Rydberg blockade on a 27-site patch of the square lattice, at detuning Δ = 3

27 atoms sit on a square grid of spacing 1 (dots are empty):
  .  .  .  1  .  .
  .  2  .  3  4  5
  6  7  8  9 10 11
  . 12 13 14 15 16
 17 18 19 20 21 22
  . 23  . 24 25 26
  .  .  . 27  .  .
A radius of 2.1 blockades 103 pairs. No such pair may be doubly excited. In units of half the Rabi frequency, H = −Σ σˣᵢ − Δk on the allowed configurations, where k counts excited atoms and Δ = 3. Bound the lowest energy E₀.

Bounds, including those on Hψ/ψ, ⟨k⟩ and the cliques' levels, are rounded outwards (lower ones down, upper ones up). Widths come from the printed bounds.

Keeping the blockade only inside the cliques {1,3,4}, {2,6,7,8}, {5,10,11,16}, {9,13,14,15,20}, {12,17,18,19,23}, {21,22,25,26}, {24,27} enlarges the space, which can only lower the energy. Each clique is then a superatom whose drive grows as √size, with lowest level −(3 + √(9 + 4×5))/2 > −4.193, −(3 + √(9 + 4×4))/2 = −4, −(3 + √(9 + 4×3))/2 > −3.792 and −(3 + √(9 + 4×2))/2 > −3.562, so E₀ ≥ −2×4.193 − 3×4 − 3.792 − 3.562 = −27.74.

Off-diagonal elements are ≤ 0, so E₀ ≥ min Hψ/ψ for any ψ > 0 (Barta). The N(k) configurations with k excitations leave at most F(k) atoms free to be excited. Take ψ = 0.91ᵏ. Then Hψ/ψ (last column) is lowest for an excited set that leaves the most free:
k | N | such a set | its free atoms | F | −k/0.91 − 3k − 0.91F ≥
0 | 1 | {} | {1…27} | 27 | −24.57
1 | 27 | {1} | {2,5,6,7,8,10…27} | 23 | −25.03
2 | 248 | {1,5} | {2,6,7,8,12,13,14,15,17…27} | 19 | −25.49
3 | 983 | {1,5,27} | {2,6,7,8,12,13,14,15,17,18,19,21,22,23,26} | 15 | −25.95
4 | 1764 | {1,5,26,27} | {2,6,7,8,12,13,14,15,17,18,19,23} | 12 | −27.32
5 | 1424 | {1,5,15,26,27} | {2,6,7,8,12,17,18,19,23} | 9 | −28.69
6 | 480 | {1,2,5,15,26,27} | {17,18,19,23} | 4 | −28.24
7 | 59 | {1,2,5,13,17,21,27} | {} | 0 | −28.7
So this ψ gives E₀ ≥ −28.70. From above, ψ = 3.1ᵏ weights the rows by N×9.61ᵏ, mostly k = 4 (1.57%), k = 5 (12.19%), k = 6 (39.49%) and k = 7 (46.65%). The unrounded weights give ⟨k⟩ ≥ 6.310, so E₀ ≤ −(3 + 2/3.1)⟨k⟩ ≤ −23.00.

Now let ψ be any function of k. Barta gives E₀ ≥ −28.24 if every ratio r(k) = ψ(k+1)/ψ(k) has F(k)r(k) ≤ 28.24 − 3k − k/r(k−1). Rounding each down:
  r(0) = 28.24/27 → 1.04592
  r(1) = (28.24 − 3 − 1/1.04592)/23 → 1.05582
  r(2) = (28.24 − 6 − 2/1.05582)/19 → 1.07082
  r(3) = (28.24 − 9 − 3/1.07082)/15 → 1.09589
  r(4) = (28.24 − 12 − 4/1.09589)/12 → 1.04916
  r(5) = (28.24 − 15 − 5/1.04916)/9 → 0.94158
  r(6) = (28.24 − 18 − 6/0.94158)/4 → 0.96693
and finally 28.24 − 21 − 7/0.96693 ≈ 0.00059 ≥ 0. This is a tridiagonal eigenproblem with squared off-diagonals (k+1)F(k) = 27, 46, 57, 60, 60, 54, 28. Rayleigh's upper bound replaces F(k) by its mean (k+1)N(k+1)/N(k), giving 27, 2²×248/27 ≈ 36.7, 3²×983/248 ≈ 35.7, 4²×1764/983 ≈ 28.7, 5²×1424/1764 ≈ 20.2, 6²×480/1424 ≈ 12.1, 7²×59/480 ≈ 6.02.

Barta's and Rayleigh's bounds, each optimized separately, with parameters counted after symmetry and widths relative to the 3.6346 that driving provably gains below −21:
  ψ(k), from the two tridiagonal eigenvalues (7 parameters): [−28.2399, −23.0555], 143%
  a factor per excited atom (16 parameters, 0.2 s): [−26.7082, −24.5158], 60%
  × a function of k (22 parameters, 0.2 s): [−26.0302, −24.5201], 42%
  × a factor per free atom (37 parameters, 0.8 s): [−25.0520, −24.6170], 12%
  × pair factors at distance 2 in the blockade graph (110 parameters, 12 s): [−24.8488, −24.6226], 6.2%
  eigenvector (all 4986 configurations): [−24.6347, −24.6346]

Elsewhere ψ(k) gives [−5.60, −4.93] at Δ = −4, [−13.85, −10.22] at Δ = 0, [−22.84, −17.22] at Δ = 2 and [−141.40, −140.30] at Δ = 20. For large Δ the ends approach −7Δ − 28/Δ and −7Δ − 6.02/Δ.